A waveguide of width 4 with one bulge

x | 0 | 2 | 6 | 7 | 10 | 16 | 18 | 24 | 27
ceiling | 4 | 6 | 6 | 7 | 8 | 6 | 5 | 5 | 7
floor | 0 | 0 | −1 | 0 | 1 | 2 | 3 | 2 | 3

Two hard walls run straight between these heights, and level beyond them. Bound the eigenvalues λₙ of −∇² below the continuum.

Bounds are rounded outwards (lower ones down, upper ones up), and all levels with the potential V are rounded down. Gaps and percentages come from the printed numbers.

The continuum's edge is π²/16 = 0.6168503. A cross-section of width w costs at least V = π²/w², so the lowest level of −f″ + Vf is a lower bound. Trial states f(x) times the local transverse ground state instead see W = V + (π²(a² + ab + b²)/3 + (a − b)²/4)/w², where a and b are the floor's and ceiling's slopes. So every level of −f″ + Wf is an upper bound (Born–Huang).

x | w | a, b | Ww²
0 to 2 | 4 to 6 | 0, 1 | 4π²/3 + 1/4 = 13.41
2 to 6 | 6 to 7 | −1/4, 0 | 49π²/48 + 1/64 = 10.09
6 to 7 | 7 | 1, 1 | 2π² = 19.74
7 to 10 | 7 | 1/3, 1/3 | 10π²/9 = 10.97
10 to 16 | 7 to 4 | 1/6, −1/3 | 37π²/36 + 1/16 = 10.21
16 to 18 | 4 to 2 | 1/2, −1/2 | 13π²/12 + 1/4 = 10.94
18 to 24 | 2 to 3 | −1/6, 0 | 109π²/108 + 1/144 = 9.968
24 to 27 | 3 to 4 | 1/3, 2/3 | 34π²/27 + 1/36 = 12.46

At the energy edge − κ², the solution that decays on the left starts with f′/f = κ. By Sturm, a level lies lower exactly if f has a node or ends with f′/f < −κ. In unit steps, integrate with each step's least V at κ = 0.61, and with its largest W at κ = 0.55. The integration carries unrounded values.

to x | w there | least V | f′/f | largest W | f′/f
1 | 5 | 0.395 | 0.476 | 0.838 | 0.679
2 | 6 | 0.274 | 0.343 | 0.536 | 0.542
3 | 25/4 | 0.253 | 0.262 | 0.280 | 0.328
4 | 13/2 | 0.234 | 0.198 | 0.258 | 0.203
5 | 27/4 | 0.217 | 0.142 | 0.239 | 0.104
6 | 7 | 0.201 | 0.085 | 0.221 | 0.007
7 | 7 | 0.201 | 0.038 | 0.403 | 0.093
8 | 7 | 0.201 | −0.006 | 0.224 | −0.001
9 | 7 | 0.201 | −0.050 | 0.224 | −0.094
10 | 7 | 0.201 | −0.099 | 0.224 | −0.208
11 | 13/2 | 0.201 | −0.159 | 0.242 | −0.359
12 | 6 | 0.234 | −0.202 | 0.284 | −0.612
13 | 11/2 | 0.274 | −0.216 | 0.337 | −1.497
14 | 5 | 0.326 | −0.174 | 0.408 | node
15 | 9/2 | 0.395 | −0.037 | 0.504 | –
16 | 4 | 0.487 | 0.195 | 0.638 | –
17 | 3 | 0.617 | 0.449 | 1.216 | –
18 | 2 | 1.097 | 0.827 | 2.736 | –
19 | 13/6 | 2.102 | 1.320 | 2.492 | –
20 | 7/3 | 1.813 | 1.258 | 2.123 | –
21 | 5/2 | 1.579 | 1.165 | 1.831 | –
22 | 8/3 | 1.388 | 1.080 | 1.595 | –
23 | 17/6 | 1.229 | 1.004 | 1.402 | –
24 | 3 | 1.097 | 0.935 | 1.242 | –
25 | 10/3 | 0.888 | 0.827 | 1.384 | –
26 | 11/3 | 0.734 | 0.729 | 1.121 | –
27 | 4 | 0.617 | 0.643 | 0.926 | –

The first ends above −0.61 with no node, so no level is below 0.2447. The second has a node, so λ₁ ≤ 0.3144. These and finer steps give these levels, where with V only the first is a bound:

step | levels with V | with W
1 | 0.2491, 0.3693, 0.5202 | 0.3042, 0.4364
1/4 | 0.2543, 0.3835, 0.5407 | 0.2964, 0.4179, 0.5990
1/32 | 0.2560, 0.3879, 0.5472 | 0.2943, 0.4130, 0.5920

Cutting off a lead 1.5 widths down with a Robin wall of coefficient κ leaves a tail that costs at least its threshold minus κ². So λₙ is at least the smaller of that and the cut region's n-th level, which finite elements bound by Lehmann–Goerisch. The same functions, with tails that decay at the rate κ, give upper bounds. Binding is the edge minus the upper bound.

n | κ | lower | upper | binding/edge | gap/binding
1 | 0.5818 | 0.278228 | 0.278229 | 54.9% | 0.00030%
2 | 0.4684 | 0.397314 | 0.397315 | 35.6% | 0.00046%
3 | 0.212 | 0.571858 | 0.571861 | 7.29% | 0.0067%

Neumann cuts at x = 0 and 27 leave level 4 at or above 0.7298, so exactly three levels lie below the edge. Of the binding energies of the first three, in steps of 1/32, V gives 107%, 104% and 155%, and W gives 95%, 93% and 55%.